Glauber dynamics of the Ising antiferromagnet in a field on the stack of kagome layers

Every site of the stack of kagome layers (each site has 4 in-plane bonds and 2 interlayer bonds) has a spin + or −. A configuration's weight has a factor 3/4 per in-plane bond with equal spins, 4/5 per interlayer bond with equal spins and 3 per +. At rate 1 each site is redrawn given the rest. Bound the generator's least nonzero decay rate Δ, for all large periodic systems whose sides are multiples of 6 cells.

All bounds and ranges are rounded outwards (lower limits down, upper ones up). The percentage width comes from the printed bounds.

Dobrushin's bound. A one-site difference between two coupled copies heals at rate 1. It spreads to a neighbour no faster than its influence, the total variation by which it changes that neighbour's law. So Δ ≥ 1 − Σ influence. Throughout, outside neighbours are treated as independent, even if shared or adjacent, which only adds cases. A site's law, as one neighbour (the partner) changes, with one row for each value of its odds:
other neighbours | odds +:− without the partner | P(+) if the partner is +, − | influence (decimals rounded up)
in-plane bond (largest only):
in-plane +++, interlayer ++ | 81:100 | 243/643, 27/52 | 0.1414
in-plane +++, interlayer +− | 81:64 | 243/499, 27/43 | 0.1410
in-plane +++, interlayer −− | 2025:1024 | 6075/10171, 675/931 | 0.1278
in-plane ++−, interlayer ++ | 36:25 | 27/52, 48/73 | 525/3796
in-plane ++−, interlayer +− | 9:4 | 27/43, 3/4 | 21/172
in-plane ++−, interlayer −− | 225:64 | 675/931, 75/91 | 0.0992
in-plane +−−, interlayer ++ | 64:25 | 48/73, 256/331 | 0.1159
in-plane +−−, interlayer +− | 4:1 | 3/4, 16/19 | 7/76
interlayer bond (largest only):
in-plane ++++, interlayer + | 243:320 | 243/643, 243/499 | 0.1091
in-plane ++++, interlayer − | 1215:1024 | 243/499, 6075/10171 | 0.1104
in-plane +++−, interlayer + | 27:20 | 27/52, 27/43 | 243/2236
in-plane +++−, interlayer − | 135:64 | 27/43, 675/931 | 0.0972
in-plane ++−−, interlayer + | 12:5 | 48/73, 3/4 | 27/292
in-plane ++−−, interlayer − | 15:4 | 3/4, 75/91 | 27/364
in-plane +−−−, interlayer + | 64:15 | 256/331, 16/19 | 432/6289
in-plane +−−−, interlayer − | 20:3 | 16/19, 25/28 | 27/532
With the largest influences rounded up, 1 − (4·0.1414 + 2·0.1104) gives Δ ≥ 0.2136.

Pairs. Minus the generator is a sum H of projectors hₓ = 1 − (conditional average over site x), which commute unless adjacent, so H² ≥ H + Σ{h,h′} over bonds. Also {h,h′} ≥ −c(h + h′), with c the two sites' maximal correlation given the rest. The largest distinct values:
bond | their odds without each other | joint weights | c²
in-plane | 81:100, 81:100 | [[6561,10800], [10800,10000]] | 0.01997
interlayer | 1215:1024, 1215:1024 | [[1476225,1555200], [1555200,1048576]] | 0.01217
So the largest c on each bond equals the largest influence, and this gains nothing on Dobrushin.

The coefficient of h may depend on the other sites, which h leaves alone. An exact check shows {h,h′} + ah + a′h′ ≥ 0 with these a, listed by the site's odds without its partner, for partner +, −:
interlayer bond: 243:320 → 0.092, 0.123; 1215:1024 → 0.091, 0.135; 1024:135 → 0.043, 0.08; 320:27 → 0.026, 0.126; 27:20 → 0.091, 0.134; 135:64 → 0.082, 0.135; 64:15 → 0.061, 0.11; 12:5 → 0.079, 0.129; 15:4 → 0.064, 0.119; 20:3 → 0.046, 0.09
in-plane bond: 81:100 → 0.127, 0.153; 2025:1024 → 0.106, 0.177; 225:64 → 0.083, 0.17; 1024:225 → 0.073, 0.152; 100:9 → 0.04, 0.11; 81:64 → 0.12, 0.169; 36:25 → 0.119, 0.168; 64:25 → 0.099, 0.166; 64:9 → 0.053, 0.147; 9:4 → 0.103, 0.172; 25:4 → 0.058, 0.158; 4:1 → 0.078, 0.161
Over its bonds, a site's a add up, for example, to 0.123 + 0.091 + 4·0.12 = 0.694 amid in-plane ++++, interlayer +−; 2·0.091 + 0.153 + 3·0.119 = 0.692 amid in-plane +++−, interlayer ++; 0.134 + 0.082 + 0.169 + 3·0.103 = 0.694 amid in-plane +++−, interlayer +−; 2·0.135 + 0.177 + 3·0.083 = 0.696 amid in-plane +++−, interlayer −−; 2·0.079 + 2·0.168 + 2·0.099 = 0.692 amid in-plane ++−−, interlayer ++; 0.129 + 0.064 + 2·0.172 + 2·0.078 = 0.693 amid in-plane ++−−, interlayer +−; 2·0.061 + 0.073 + 3·0.166 = 0.693 amid in-plane +−−−, interlayer ++. The largest possible sum is 0.696, so Δ ≥ 0.304.

Clusters. A semidefinite program shares the products in H² among the bonds and the connected sets of k sites, so that each set's Σb{h,h′} + Σah is ≥ 0 for every boundary. Then Δ ≥ 1 − Σa, summed over the sets that contain a site.
k | shapes | boundary cases | Δ ≥ (each a constant) | Δ ≥ (each a depends on the neighbours) | unknowns in the latter | seconds
2 | 2 | 133 | 0.214 | 0.309 | 44 | 0.08
3 | 4 | 2235 | 0.498 | 0.536 | 241 | 5
Without the positive products of non-neighbours, k = 3 gives 0.535.

Upper bound. Δ ≤ ⟨H²⟩/⟨H⟩ for any test function. Take Σεₓuₓ, with u = 1, −1 on +, − and ε having phases in multiples of π/3 whose differences have mean cosine −1/2 on in-plane bonds and −1 on interlayer bonds (averaging over the pattern's symmetric images gives every such bond that mean). With dₓ = hₓuₓ, the ratio is 1 + 2Σ_bonds Re(ε*ε′)⟨dd′⟩/Σ_sites |ε|²⟨d²⟩. Each average lies between its extremes over all boundary conditions of a surrounding patch:
patch | ⟨d²⟩ | ⟨dd′⟩ in-plane | ⟨dd′⟩ interlayer | Δ ≤
12 sites (0.02 s) | 0.718 to 0.947 | 0.078 to 0.13 | 0.0627 to 0.0989 | 0.703
14 sites (0.04 s) | 0.73 to 0.94 | 0.079 to 0.128 | 0.0636 to 0.0979 | 0.697
20 sites (1 s) | 0.752 to 0.915 | 0.083 to 0.123 | 0.0663 to 0.0942 | 0.674
Per cell, the last is 1 + (−6·0.083 − 6·0.0663)/(3·0.915). So 0.536 ≤ Δ ≤ 0.674, a width of 20% of the upper bound.